Certified correlations of the spin-½ Heisenberg ladder with unequal legs

Each cell n ∈ ℤ has spins aₙ and bₙ of length ½ (ħ = 1), and

H = Σₙ [aₙ·aₙ₊₁ + 2 bₙ·bₙ₊₁ + 1.5 aₙ·bₙ].

Bound the mean of O = bₙ·aₙ₊₁, averaged over n, in every ground state, and then other correlations.

Bounds, including those on probabilities, are rounded outwards (lower ones down, upper ones up). Widths and probabilities come from the printed bounds.

The spectrum of O runs from −0.75 to 0.25. A matrix-product state of bond dimension χ = 48 has energy at most U = −1.7343 per cell. A ground state of H is a trial state for H + tΣₙO, so if that operator's energy is at least L(t), then t⟨O⟩ ≥ L(t) − U.

For t = 1, that operator is the sum of the translates of

K = 0.485 a₂·a₃ + 0.515 a₃·a₄ + 1.025 b₁·b₂ + 0.975 b₂·b₃ + 0.935 a₂·b₂ + 0.565 a₃·b₃ + 0.475 b₁·a₂ + 0.285 b₂·a₃ + 0.24 b₃·a₄.

The sectors of K begin at −1.6361 for total spin 0, −1.6355 for 1, −0.749 for 2 and 1.375 for 3. So ⟨O⟩ ≥ (−1.637 + 1.7343)/1 ≥ 0.097.

Averaged over translations, any state's density matrix on the consecutive sites b₁, a₂, b₂, a₃, b₃, a₄, b₄, a₅, b₅, a₆ (written b₁…a₆) has equal marginals on its first and last eight spins. Minimizing the energy over all such matrices, at round values of t picked with hindsight from the optimization below, gives:

t | L(t) | ⟨O⟩
−5 | −2.931 | ≤ 0.240
−2 | −2.211 | ≤ 0.239
−1 | −1.979 | ≤ 0.245
0.5 | −1.647 | ≥ 0.174
1 | −1.548 | ≥ 0.186
2 | −1.709 | ≥ 0.012

With t optimized for each side, and shown rounded, the interval closes as follows. Each row rests on separate certificates, which are not printed. At infinite t, H drops out, which leaves a bound on O alone, such as an end of its spectrum. Widths are fractions of the operator's spectral range.

best cluster tried of each length, by L(0) | L(0) | best t (lower, upper) | ⟨O⟩ | width | time
a₁…b₂ | −2.425 | 2.296, −∞ | −0.268 to 0.25 | 52% | 0.05 s
b₁…b₃ | −1.961 | 1.53, −∞ | −0.011 to 0.25 | 26% | 0.06 s
b₁…a₄ | −1.825 | 1.169, −18 | 0.102 to 0.249 | 15% | 0.08 s
a₁…a₄ | −1.808 | 1.1288, −17 | 0.134 to 0.249 | 12% | 0.1 s
a₁…b₄ | −1.808 | 1.2, −17 | 0.137 to 0.249 | 11% | 0.1 s
a₁…a₅ | −1.769 | 0.994, −4.5 | 0.174 to 0.242 | 6.8% | 0.3 s
b₁…a₆ | −1.754 | 1.02, −2.64 | 0.187 to 0.238 | 5.1% | 1 s

Without any U, b₁…a₆ allows −0.75 to 0.25; with U = −1.12499 (χ = 1), −0.250 to 0.25; with U = −1.535 (χ = 2), 0.031 to 0.25; with U = −1.691 (χ = 4), 0.150 to 0.247.

The same method bounds other means. The last two columns, from the density matrix that gives L(0) and from the trial state, are uncertified.

operator | spectral range | proved on b₁…a₆ | width | at L(0) | trial state
aₙ·aₙ₊₁ | 1 | −0.408 to −0.317 | 9.1% | −0.367 | −0.350
bₙ·bₙ₊₁ | 1 | −0.409 to −0.318 | 9.1% | −0.368 | −0.351
aₙ·bₙ | 1 | −0.520 to −0.340 | 18% | −0.433 | −0.455
bₙ·aₙ₊₁ | 1 | 0.187 to 0.238 | 5.1% | 0.218 | 0.212
bₙ·aₙ₊₂ | 1 | −0.245 to −0.099 | 15% | −0.173 | −0.143
aₙ·aₙ₊₂ | 1 | 0.109 to 0.221 | 11% | 0.175 | 0.144
bₙ·bₙ₊₂ | 1 | 0.111 to 0.214 | 10% | 0.171 | 0.140
bₙ·aₙ₊₃ | 1 | 0.059 to 0.197 | 14% | 0.146 | 0.086
aₙ·aₙ₊₃ | 1 | −0.278 to −0.060 | 22% | −0.170 | −0.096

These averages over n have consequences. The spins aₙ and aₙ₊₁ are entangled for at least some n, as −0.317 < −0.25, the limit for separable states, and form a singlet with mean probability 56.7 to 65.8%. The spins bₙ and bₙ₊₁ are entangled for at least some n, as −0.318 < −0.25, and form a singlet with mean probability 56.8 to 65.9%. The spins aₙ and bₙ are entangled for at least some n, as −0.34 < −0.25, and form a singlet with mean probability 59.0 to 77.0%.